A particle in a polyiamond of 42 triangles

·· ·· ▼A ▲B ·· ·· ▼C ▲D ·· ··
·· ·· ▲E ▼F ▲G ▼H ▲I ▼J ·· ··
·· ▲K ▼L ▲M ▼N ▲O ▼P ▲Q ·· ▲R
·· ▼S ▲T ▼U ▲V ▼W ▲X ▼Y ▲Z ▼a
·· ·· ▼b ▲c ▼d ▲e ▼f ▲g ▼h ▲i
▲j ▼k ▲l ▼m ▲n ▼o ▲p ·· ·· ··

These equilateral triangles of side 1 are joined along their common edges. Bound the lowest eigenvalue λ₁ of the continuum −∇² with hard walls. Which corners limit the accuracy?

Bounds are rounded outwards (lower ones down, upper ones up), and the tabulated levels μ are rounded down. Gaps come from the printed bounds.

The area is 21√3/2, so Faber–Krahn gives λ₁ ≥ 0.9990. Along the three lattice directions, chord lengths ℓ are at most (6, 5, 5) in V and W; (6, 5, 4) in O and d; (5, 5, 4) in U and X. Each chord costs at least π²/ℓ², |∇ψ|² is 2/3 of the three squared derivatives' sum, and no triangle, listed or not, has a smaller Σ1/ℓ² than the first, so λ₁ ≥ (2π²/3)(1/36 + 1/25 + 1/25) ≥ 0.7091.

Crouzeix–Raviart functions are linear on each triangle and match only at edge midpoints. Their lowest level μ obeys μu = 16u − 4s, where s sums u over the other edges of an edge's two triangles. By Collatz–Wielandt, the largest s/u for any positive u on the 50 inner edges bounds μ from below:

edge | u | s | s/u ≤
AB | 5 | 18 | 3.600
BF | 18 | 5 + 23 + 37 = 65 | 3.612
CD | 2 | 7 | 3.500
DJ | 7 | 2 + 21 = 23 | 3.286
EF | 23 | 18 + 29 + 37 = 84 | 3.653
EL | 29 | 23 + 28 + 56 = 107 | 3.690
FG | 37 | 18 + 23 + 34 + 61 = 136 | 3.676
GH | 34 | 37 + 61 + 27 = 125 | 3.677
GN | 61 | 37 + 34 + 74 + 79 = 224 | 3.673
HI | 27 | 34 + 21 + 43 = 98 | 3.630
IJ | 21 | 7 + 27 + 43 = 77 | 3.667
IP | 43 | 27 + 21 + 68 + 41 = 157 | 3.652
KL | 28 | 29 + 16 + 56 = 101 | 3.608
KS | 16 | 28 + 31 = 59 | 3.688
LM | 56 | 29 + 28 + 74 + 75 = 206 | 3.679
MN | 74 | 61 + 56 + 75 + 79 = 271 | 3.663
MU | 75 | 56 + 74 + 62 + 85 = 277 | 3.694
NO | 79 | 61 + 74 + 68 + 88 = 291 | 3.684
OP | 68 | 43 + 79 + 88 + 41 = 251 | 3.692
OW | 88 | 79 + 68 + 93 + 85 = 325 | 3.694
PQ | 41 | 43 + 68 + 40 = 151 | 3.683
QY | 40 | 41 + 64 + 41 = 146 | 3.650
Ra | 6 | 20 | 3.334
ST | 31 | 16 + 62 + 36 = 114 | 3.678
TU | 62 | 75 + 31 + 36 + 85 = 227 | 3.662
Tb | 36 | 31 + 62 + 37 = 130 | 3.612
UV | 85 | 75 + 62 + 93 + 84 = 314 | 3.695
VW | 93 | 88 + 85 + 84 + 85 = 342 | 3.678
Vd | 84 | 85 + 93 + 62 + 70 = 310 | 3.691
WX | 85 | 88 + 93 + 64 + 69 = 314 | 3.695
XY | 64 | 40 + 85 + 69 + 41 = 235 | 3.672
Xf | 69 | 85 + 64 + 62 + 42 = 253 | 3.667
YZ | 41 | 40 + 64 + 20 + 26 = 150 | 3.659
Za | 20 | 6 + 41 + 26 = 73 | 3.650
Zh | 26 | 41 + 20 + 22 + 13 = 96 | 3.693
bc | 37 | 36 + 62 + 38 = 136 | 3.676
cd | 62 | 84 + 37 + 38 + 70 = 229 | 3.694
cm | 38 | 37 + 62 + 18 + 22 = 139 | 3.658
de | 70 | 84 + 62 + 62 + 48 = 256 | 3.658
ef | 62 | 69 + 70 + 48 + 42 = 229 | 3.694
eo | 48 | 70 + 62 + 25 + 20 = 177 | 3.688
fg | 42 | 69 + 62 + 22 = 153 | 3.643
gh | 22 | 26 + 42 + 13 = 81 | 3.682
hi | 13 | 26 + 22 = 48 | 3.693
jk | 2 | 6 | 3.000
kl | 6 | 2 + 18 = 20 | 3.334
lm | 18 | 38 + 6 + 22 = 66 | 3.667
mn | 22 | 38 + 18 + 25 = 81 | 3.682
no | 25 | 48 + 22 + 20 = 90 | 3.600
op | 20 | 48 + 25 = 73 | 3.650

So μ ≥ 16 − 4×314/85 = 104/85, from UV and WX. Liu's bound 1/λ₁ ≤ 1/μ + (0.1893h)² allows for what such functions miss on triangles of side h. With h = 1 it gives λ₁ ≥ 1.172. From above, take a continuous piecewise linear ψ with these values on the lattice with h = 1/2, where dots lie on the wall:

         ·   ·   ·       ·   ·   ·
           ·   0   ·       ·   0   ·
             ·   2   ·   ·   ·   0   ·
           ·   4   6   6   5   2   ·
         ·   6  10  12  11   7   ·       ·
       ·   6  11  15  16  13   7   ·   ·   ·
     ·   4  10  15  18  17  13   7   ·   0   ·
       ·   6  12  17  18  16  11   6   2   ·
         ·   7  13  16  15  12   8   4   ·
           ·   7  11  12   9   6   3   1   ·
     ·   ·   ·   6   8   6   ·   ·   ·   ·   ·
   ·   0   0   2   3   3   2   ·
 ·   ·   ·   ·   ·   ·   ·   ·   ·

With Σψ² = 5335 and Σψψ′ = 14554 over neighbouring pairs, λ₁ ≤ 32(16005 − 14554)/(16005 + 14554) ≤ 1.520. On finer meshes, the same two methods give:

h | edges | μ | lower | upper | gap/upper | time
1/2 | 226 | 1.374 | 1.357 | 1.508 | 10% | 20 ms
1/4 | 956 | 1.407 | 1.402 | 1.457 | 3.8% | 20 ms
1/8 | 3928 | 1.4203 | 1.419 | 1.440 | 1.5% | 60 ms
1/16 | 15920 | 1.4255 | 1.4252 | 1.4331 | 0.55% | 0.9 s (also bounding λ₂ to λ₅)

The finest mesh also proves λ₂ ≥ ρ = 3.25. For a normalized trial state u of energy Λ < ρ and a field σ with div σ = −Λu, let η² = ∫|σ − ∇u|². Lehmann–Goerisch gives 1/λ₁ ≤ 1/Λ + ρη²/(Λ²(ρ − Λ)).

degree | triangles | η² | lower | upper Λ | gap/upper | time
2 | 168 | 0.014 | 1.414 | 1.4392 | 1.8% | 10 ms
4 | 168 | 0.0035 | 1.4250 | 1.4313 | 0.44% | 20 ms
2 | 336, graded | 0.0020 | 1.4273 | 1.4309 | 0.25% | 20 ms
4 | 504, graded | 1.7×10⁻⁵ | 1.429079 | 1.429110 | 0.0022% | 70 ms

At a corner of angle θ, ψ grows as r to the power 180°/θ. With degree 4 and no grading, the small triangles that touch singular corners hold these shares of η²:

corner shared by | angle | exponent | share
efgop | 300° | 3/5 | 50.5%
QRYZa | 300° | 3/5 | 17.2%
bcklm | 300° | 3/5 | 16.1%
IJPQ | 240° | 3/4 | 5.6%
BFGH | 240° | 3/4 | 4.2%
CDHIJ | 300° | 3/5 | 3.9%
Zahi | 240° | 3/4 | 1.2%
ABEF | 240° | 3/4 | 0.9%
the other six together | – | – | <0.1%

The rest of the mesh holds 0.4%.